Kerr modes with frequency doubling on a star with three arms

The a are boson annihilation operators, with no limit on the numbers n = a†a. Enclose the lowest eigenvalue E₀ of
  (a) H = 4a₂†a₂ + 4a₃†a₃ + 4a₄†a₄ + a₁†²a₁² + a₂†²a₂² + a₃†²a₃² + a₄†²a₄² − (4a₁ + 6a₂ + 6a₃ + 6a₄ + 2a₂†²a₁ + 2a₃†²a₁ + 2a₄†²a₁ + h.c.)
  (b) H = −4a₁†a₁ − 2a₂†a₂ − 2a₃†a₃ − 2a₄†a₄ + a₁†²a₁² + 3a₂†²a₂² + 3a₃†²a₃² + 3a₄†²a₄² − (4a₁ + 3a₂†²a₁ + 3a₃†²a₁ + 3a₄†²a₁ + h.c.)
  (c) H = a₁†a₁ − 4a₂†a₂ − 8a₃†a₃ − 4a₄†a₄ + 2a₁†²a₁² + 2a₂†²a₂² + a₃†²a₃² + 2a₄†²a₄² − (12a₂ + 12a₃ + 12a₄ + a₂†²a₁ + 2a₃†²a₁ + a₄†²a₁ + h.c.)
  (d) H = 4a₁†a₁ − 8a₂†a₂ − 8a₃†a₃ − 8a₄†a₄ + a₁†²a₁² + a₂†²a₂² + a₃†²a₃² + a₄†²a₄² − (3a₁ + 3a₂ + 3a₃ + 3a₄ + 2a₂†²a₁ + 2a₃†²a₁ + 2a₄†²a₁ + h.c.)

Bounds are rounded outwards (lower ones down, upper ones up). Percentages come from the rounded numbers as printed.

(a) With |A|² = A†A, put each term that changes the n's into a square:
  |2a₁ − a₂²|² = 4a₁†a₁ + a₂†²a₂² − (2a₂†²a₁ + h.c.)
  |2a₁ − a₃²|² = 4a₁†a₁ + a₃†²a₃² − (2a₃†²a₁ + h.c.)
  |2a₁ − a₄²|² = 4a₁†a₁ + a₄†²a₄² − (2a₄†²a₁ + h.c.)
  (2/5)|−5 + 2a₁|² = 10 + (8/5)a₁†a₁ − (4a₁ + h.c.)
  |−3 + 2a₂|² = 9 + 4a₂†a₂ − (6a₂ + h.c.)
  |−3 + 2a₃|² = 9 + 4a₃†a₃ − (6a₃ + h.c.)
  |−3 + 2a₄|² = 9 + 4a₄†a₄ − (6a₄ + h.c.)
Since a†²a² = n(n − 1), what is left is −37 and a function of each whole number n:
  n₁(n₁ − 1) − (68/5)n₁ ≥ −266/5, at n₁ = 7
  nothing on site 2
  nothing on site 3
  nothing on site 4
The squares are nonnegative, so adding all this gives E₀ ≥ −451/5 = −90.2.

For an upper bound, take coherent states with α = (2.5, 2, 2, 2), which replace each a and a† by its α. Then ⟨H⟩ = 4·4 + 4·4 + 4·4 + 39.0625 + 16 + 16 + 16 − 8·2.5 − 12·2 − 12·2 − 12·2 − 4·10 − 4·10 − 4·10 = −76.9375.

Hence −90.2 ≤ E₀ ≤ −76.9375, a gap of 17% of the trial energy's depth below the vacuum (at 0).

(b) Take
  (3/20)|5a₁ − 4a₂²|² = (15/4)a₁†a₁ + (12/5)a₂†²a₂² − (3a₂†²a₁ + h.c.)
  (3/20)|5a₁ − 4a₃²|² = (15/4)a₁†a₁ + (12/5)a₃†²a₃² − (3a₃†²a₁ + h.c.)
  (3/20)|5a₁ − 4a₄²|² = (15/4)a₁†a₁ + (12/5)a₄†²a₄² − (3a₄†²a₁ + h.c.)
  (4/3)|−3 + a₁|² = 12 + (4/3)a₁†a₁ − (4a₁ + h.c.)
What is left is −12 and
  n₁(n₁ − 1) − (199/12)n₁ ≥ −309/4, at n₁ = 9
  (3/5)n₂(n₂ − 1) − 2n₂ ≥ −14/5, at n₂ = 2
  (3/5)n₃(n₃ − 1) − 2n₃ ≥ −14/5, at n₃ = 2
  (3/5)n₄(n₄ − 1) − 2n₄ ≥ −14/5, at n₄ = 2
So E₀ ≥ −97.65.

For an upper bound, take coherent states with α = (2.8, 1.8, 1.8, 1.8). Then ⟨H⟩ = −4·7.84 − 2·3.24 − 2·3.24 − 2·3.24 + 61.4656 + 3·10.4976 + 3·10.4976 + 3·10.4976 − 8·2.8 − 6·9.072 − 6·9.072 − 6·9.072 = −80.552.

Hence −97.65 ≤ E₀ ≤ −80.552, a gap of 21% of the trial energy's depth below the vacuum (at 0).

(c) Take
  (1/2)|2a₁ − a₂²|² = 2a₁†a₁ + (1/2)a₂†²a₂² − (a₂†²a₁ + h.c.)
  (1/3)|6a₁ − a₃²|² = 12a₁†a₁ + (1/3)a₃†²a₃² − (2a₃†²a₁ + h.c.)
  (1/2)|2a₁ − a₄²|² = 2a₁†a₁ + (1/2)a₄†²a₄² − (a₄†²a₁ + h.c.)
  6|−2 + a₂|² = 24 + 6a₂†a₂ − (12a₂ + h.c.)
  4|−3 + a₃|² = 36 + 4a₃†a₃ − (12a₃ + h.c.)
  6|−2 + a₄|² = 24 + 6a₄†a₄ − (12a₄ + h.c.)
What is left is −84 and
  2n₁(n₁ − 1) − 15n₁ ≥ −36, at n₁ = 4
  (3/2)n₂(n₂ − 1) − 10n₂ ≥ −22, at n₂ = 4
  (2/3)n₃(n₃ − 1) − 12n₃ ≥ −60, at n₃ = 9
  (3/2)n₄(n₄ − 1) − 10n₄ ≥ −22, at n₄ = 4
So E₀ ≥ −224.

For an upper bound, take coherent states with α = (2, 2, 3, 2). Then ⟨H⟩ = 4 − 4·4 − 8·9 − 4·4 + 2·16 + 2·16 + 81 + 2·16 − 24·2 − 24·3 − 24·2 − 2·8 − 4·18 − 2·8 = −195.

Hence −224 ≤ E₀ ≤ −195, a gap of 15% of the trial energy's depth below the vacuum (at 0).

(d) Take
  (2/3)|3a₁ − a₂²|² = 6a₁†a₁ + (2/3)a₂†²a₂² − (2a₂†²a₁ + h.c.)
  (1/2)|4a₁ − a₃²|² = 8a₁†a₁ + (1/2)a₃†²a₃² − (2a₃†²a₁ + h.c.)
  (1/2)|4a₁ − a₄²|² = 8a₁†a₁ + (1/2)a₄†²a₄² − (2a₄†²a₁ + h.c.)
  |−3 + a₁|² = 9 + a₁†a₁ − (3a₁ + h.c.)
  (3/4)|−4 + a₂|² = 12 + (3/4)a₂†a₂ − (3a₂ + h.c.)
  |−3 + a₃|² = 9 + a₃†a₃ − (3a₃ + h.c.)
  |−3 + a₄|² = 9 + a₄†a₄ − (3a₄ + h.c.)
What is left is −39 and
  n₁(n₁ − 1) − 19n₁ ≥ −100, at n₁ = 10
  (1/3)n₂(n₂ − 1) − (35/4)n₂ ≥ −371/6, at n₂ = 14
  (1/2)n₃(n₃ − 1) − 9n₃ ≥ −45, at n₃ = 9
  (1/2)n₄(n₄ − 1) − 9n₄ ≥ −45, at n₄ = 9
So E₀ ≥ −1745/6 ≥ −290.8334.

For an upper bound, take coherent states with α = (3, 3.2, 3.2, 3.2). Then ⟨H⟩ = 4·9 − 8·10.24 − 8·10.24 − 8·10.24 + 81 + 104.8576 + 104.8576 + 104.8576 − 6·3 − 6·3.2 − 6·3.2 − 6·3.2 − 4·30.72 − 4·30.72 − 4·30.72 = −258.4272.

Hence −290.8334 ≤ E₀ ≤ −258.4272, a gap of 13% of the trial energy's depth below the vacuum (at 0).